Exactly solvable pieces for the SU(6) Heisenberg model on the bilayer triangular lattice, J = (1, 1)

SU(6) spins, each with six colours, sit on the infinite bilayer triangular lattice. Its 2D cell has two sites (A1, A2), and A1(1,0) is A1 shifted by (1,0) cells. Each cell's seven bonds form two symmetry classes:
class 1, J₁ = 1: A1–A1(1,0), A1–A1(0,1), A1–A1(1,−1), A2–A2(1,0), A2–A2(0,1), A2–A2(1,−1) (in a layer, making separate nets)
class 2, J₂ = 1: A1–A2 (rungs, making dimers)
H = Σ J Pᵢⱼ counts each bond once, and Pᵢⱼ swaps two sites' colours. Bound the ground-state energy per site, e.

Decimal bounds are rounded outwards (lower ones down, upper ones up). Gaps and percentages come from the printed numbers.

Let pₖ be the mean of ⟨P⟩ over class k. The classes have 3 and 1/2 bonds per site, so e = 3p₁ + (1/2)p₂. An operator inequality on a small piece, averaged over its symmetry copies, constrains p₁ and p₂ in any state. Minimizing e under such constraints gives a lower bound. A piece's sites are numbered as listed. The sum C of all swaps within a set equals Σ (column − row) over the boxes of its Young diagram, which has at most six rows, and subsets' diagrams combine by the Littlewood–Richardson rule. Diagrams are given by row lengths, in the order of the C terms.

Single bonds allow −1 ≤ p₁, p₂ ≤ 1, so e ≥ −7/2, with the optimum p = (−1, −1).

Stars.
(a) On the seven-arm star {A1, A2, A1(1,0), A1(−1,0), A1(0,1), A1(0,−1), A1(1,−1), A1(−1,1)}, P₁₂+P₁₃+P₁₄+P₁₅+P₁₆+P₁₇+P₁₈ = C(1…8) − C(2…8) has minimum −5, at [2,2,1⁴] [2,2,1³] (C = −14, −9) and [3,1⁵] [3,1⁴] (C = −12, −7), and next −4, for example at [2³,1,1] [2³,1] (C = −10, −6). Its bonds 1–3, 1–4, 1–5, 1–6, 1–7, 1–8 (class 1) and 1–2 (class 2) give 6p₁ + p₂ ≥ −5, which the last optimum's −7 violates.
By (a), e = (1/2)(6p₁ + p₂) ≥ −5/2, now at p = (−5/6, 0).

Simplices gain nothing, as p = (−5/6, 0) still satisfies the one inequality kept for these pieces: 3p₁ ≥ −3, from equal weights on the triangle {A1, A1(1,0), A1(0,1)}.

Complete multipartite pieces gain nothing, as p = (−5/6, 0) still satisfies both inequalities kept for these pieces: 4p₁ ≥ −4, from equal weights on the square {A1, A1(1,0), A1(0,1), A1(1,−1)} (opposite corners first); and 2p₁ + 2p₂ ≥ −4, from equal weights on the square {A1, A2(1,0), A2, A1(1,0)} (opposite corners first).

Pieces with weighted inner bonds gain nothing, as p = (−5/6, 0) still satisfies all 12 inequalities kept for these pieces, which aren't listed here.

Trial states give upper bounds.
A group of n sites, antisymmetrized in n colours, has P = −1 inside. Between groups of n and m sites with s colours in common, ⟨P⟩ = s/(nm).
Colour {A1, A1(1,0), A1(0,1), A1(1,−1), A1(2,−1)} with 1,2,3,4,5 and {A2, A2(−1,0), A2(0,−1), A2(1,−1), A2(−1,1)} with 1,2,3,4,6, and repeat by (2,−3) and (1,1). Then p₁ = (14 × (−1) + 16 × 1/5)/30 = −9/25 and p₂ = 4/25, so e ≤ −1.
Colour {A1, A2, A1(−1,0), A2(−1,0), A1(−1,1), A2(−1,1)} with 1,2,3,4,5,6, and repeat by (1,1) and (1,−2). Then p₁ = (6 × (−1) + 12 × 1/6)/18 = −2/9 and p₂ = −1, so e ≤ −7/6 < −1.1666.
Random colours have e = 7/12, and the second state gains 7/4 on that.

Each row keeps the pieces above it, except in the last column. Gaps run from the exact fractions above to the −7/6 of the second state, relative to that gain.
pieces added | inequalities kept for these pieces (the strongest for each left side) | e ≥ | gap | e ≥ from these and single bonds
single bonds | 4 | −3.5000 | 133% | −3.5000
stars | 5 | −2.5000 | 76% | −2.5000
simplices | 1 | −2.5000 | 76% | −3.5000
complete multipartite pieces | 2 | −2.5000 | 76% | −3.5000
pieces with weighted inner bonds | 12 | −2.5000 | 76% | −3.5000
Of the inequalities kept in all rows together, 16 aren't printed above, as no bound in the table needs them.

So −2.5000 ≤ e ≤ −1.1666. With e ≤ −7/6, single bonds and the lettered inequalities force p₁ ≤ −0.222. Separable pairs have p₁ ≥ 0, so there are entangled bonds in class 1.

With unweighted pieces alone, the bound depends on the number of colours as follows:
colours | inequalities that decide | e ≥
2 | 6p₁ + p₂ ≥ −1 (seven-arm star) | −1/2
3 | 6p₁ + p₂ ≥ −2 (seven-arm star) | −1
4 | 6p₁ + p₂ ≥ −3 (seven-arm star) | −3/2
5 | 6p₁ + p₂ ≥ −4 (seven-arm star) | −2
6 | 6p₁ + p₂ ≥ −5 (seven-arm star) | −5/2
8 | p₁ ≥ −1 (bond); p₂ ≥ −1 (bond) | −7/2